Order of two Bloch levels at Γ in a rectangular lattice with plane group p2gg

A particle in the infinite continuum has H = −∇² + V, with

V = −0.6 C₁ − 0.6 C₂
C₁ = cos x cos y
C₂ = sin 2x sin y

The coordinates are the phases bᵢ·r of the cell's reciprocal basis, so ∇² = ∂x² + 1.5∂y², with energies in units of ħ²b₁²/2m. Reciprocal vectors G = (h, j) have integer entries, and |G|² = h² + 1.5j².

At Bloch vector k = (0, 0), sector A is even under (x, y) → (−x + π, y + π), and odd under (x + π, −y + π). Sector B is odd under (−x + π, y + π) and (x + π, −y + π). Bound their lowest levels, E_A and E_B, and Δ = E_B − E_A.

Bounds are rounded outwards (lower ones down, upper ones up). Percentages and bounds on Δ come from the printed numbers.

Term by term V ≥ −(0.6×1 + 0.6×1) = −1.2, and subdividing the cell proves V ≥ v = −0.751.

Sector A has symmetrized waves of kinetic energy 1, 2.5, 5.5, …, of which nine are needed.

function | kinetic energy t | mean square
f₁ = sin x | 1 | 1/2
f₂ = cos x sin y | 2.5 | 1/4
f₃ = sin 2x cos y | 5.5 | 1/4
f₄ = sin 2y | 6 | 1/2
f₅ = sin x cos 2y | 7 | 1/4
f₆ = sin 3x | 9 | 1/2
f₇ = cos 2x sin 2y | 10 | 1/4
f₈ = cos 3x sin y | 10.5 | 1/4
f₉ = sin 3x cos 2y | 15 | 1/4

C₁f₁ = (1/2) f₃
C₂f₁ = (1/2) f₂ − (1/2) f₈
Vf₁ = −0.3 f₂ − 0.3 f₃ + 0.3 f₈
C₁f₂ = (1/4) f₄ + (1/4) f₇
C₂f₂ = (1/4) f₁ − (1/4) f₅ + (1/4) f₆ − (1/4) f₉
Vf₂ = −0.15 f₁ − 0.15 f₄ + 0.15 f₅ − 0.15 f₆ − 0.15 f₇ + 0.15 f₉

So f₁ has energy θ = 1, and squared couplings (after normalization) w₂ = 0.3²/2 = 0.045, w₃ = 0.3²/2 = 0.045 and w₈ = 0.3²/2 = 0.045. Orthogonal to f₁ and f₂, H ≥ t + v ≥ 5.5 − 0.751 = 4.749. So E = 0.9534 is a lower bound if the Schur complement of H − E on f₁ and f₂ is nonnegative. Each other function lowers that by at most the product of its couplings over t + v − E, which leaves 1/2 × [[a, b], [b, c]], with
a = 0.0466 − 0.045/3.7956 − 0.045/8.7956 ≥ 0.02962
c = 0.7733 − 0.0225/4.2956 − 0.01125/5.2956 − 0.0225/7.2956 − 0.01125/8.2956 − 0.01125/13.2956 ≥ 0.76065
b = −0.15
As a > 0 and ac ≥ b², E_A ≥ 0.9534. From above, f₁ + u f₂ has energy (1 − 0.3 u + 1.25 u²)/(1 + 0.5 u²), and u = 0.2 gives E_A ≤ 0.9706.

Sector B starts at t = 1, 1.5, 2.5, …, of which seven are needed.

function | t | mean square
g₁ = cos x | 1 | 1/2
g₂ = cos y | 1.5 | 1/2
g₃ = sin x sin y | 2.5 | 1/4
g₄ = cos 2x cos y | 5.5 | 1/4
g₅ = cos x cos 2y | 7 | 1/4
g₆ = sin 2x sin 2y | 10 | 1/4
g₇ = sin 3x sin y | 10.5 | 1/4

C₁g₁ = (1/2) g₂ + (1/2) g₄
C₂g₁ = (1/2) g₃ + (1/2) g₇
Vg₁ = −0.3 g₂ − 0.3 g₃ − 0.3 g₄ − 0.3 g₇
C₁g₂ = (1/2) g₁ + (1/2) g₅
C₂g₂ = (1/2) g₆
Vg₂ = −0.3 g₁ − 0.3 g₅ − 0.3 g₆

Here θ = 1, and w₂ = 0.3² = 0.09, w₃ = 0.3²/2 = 0.045, w₄ = 0.3²/2 = 0.045 and w₇ = 0.3²/2 = 0.045. Keeping g₁ and g₂, with E = 0.804 below 2.5 − 0.751:
a = 0.196 − 0.045/0.945 − 0.045/3.945 − 0.045/8.945 ≥ 0.1319
c = 0.696 − 0.045/5.445 − 0.045/8.445 ≥ 0.6824
b = −0.3
As a > 0 and ac ≥ b², E_B ≥ 0.804. From above, g₁ + u g₂ has energy (1 − 0.6 u + 1.5 u²)/(1 + u²), and u = 0.47 gives E_B ≤ 0.860.

So far −0.1666 ≤ Δ ≤ −0.0934, which already puts B lower. Now let P project on a sector's n functions of least kinetic energy, listed above or not. Ritz's upper bound ignores the rest. Schur's lower bound keeps the couplings to them, but lowers V to −0.751 among them. Aronszajn's lowers W = V + 0.751 ≥ 0 to WP(PWP)⁻¹PW, and also bounds the second level, which Temple's inequality needs.

sector | n | Ritz (upper) | Schur | Aronszajn | Temple | (upper − best lower)/splitting | time
A | 1 | 1.000 | 0.928 | 0.934 | 0.842 | 50% | 3 ms
A | 3 | 0.9609 | 0.9551 | 0.9552 | 0.9296 | 4.3% | 3 ms
A | 7 | 0.9603 | 0.9552 | 0.9553 | 0.9315 | 3.8% | 3 ms
A | 17 | 0.95564341 | 0.95564295 | 0.95564295 | 0.95563512 | 0.00035% | 4 ms
B | 1 | 1.00 | 0.53 | 0.62 | −0.46 | 287% | 3 ms
B | 3 | 0.838 | 0.821 | 0.821 | 0.721 | 13% | 3 ms
B | 7 | 0.8272 | 0.8229 | 0.8230 | 0.7799 | 3.2% | 3 ms
B | 17 | 0.82328446 | 0.82328400 | 0.82328400 | 0.82326802 | 0.00035% | 3 ms

Hence −0.13235941 ≤ Δ ≤ −0.13235849, and B is lower. Among all the levels at this k (uncertified), E_A is band 3 and E_B is band 2.

First-order perturbation theory gives Δ = 0, missing the splitting. Second order gives 1 − 0.045/1.5 − 0.045/4.5 − 0.045/9.5 ≈ 0.95526 for A, which is provably too low, by about 0.29% of |Δ|. For B it gives 1 − 0.09/0.5 − 0.045/1.5 − 0.045/4.5 − 0.045/9.5 ≈ 0.77526, which is provably too low, by about 36% of |Δ|.

Against E_B ≈ 0.823284, at n = 7 the Ritz value, 0.827128, is 0.003844 too high and the Schur bound, 0.822964, is 0.000320 too low. The omitted part of the state has mean kinetic energy 11 and mean potential −0.01 (uncertified), where the bound assumes −0.751. Giving every omitted function the least of their kinetic energies, 10.5, makes the Schur bound 0.822939, which multiplies its error by 1.1. Using the floor −1.2 instead makes the Schur bound 0.822744, which multiplies its error by 1.7.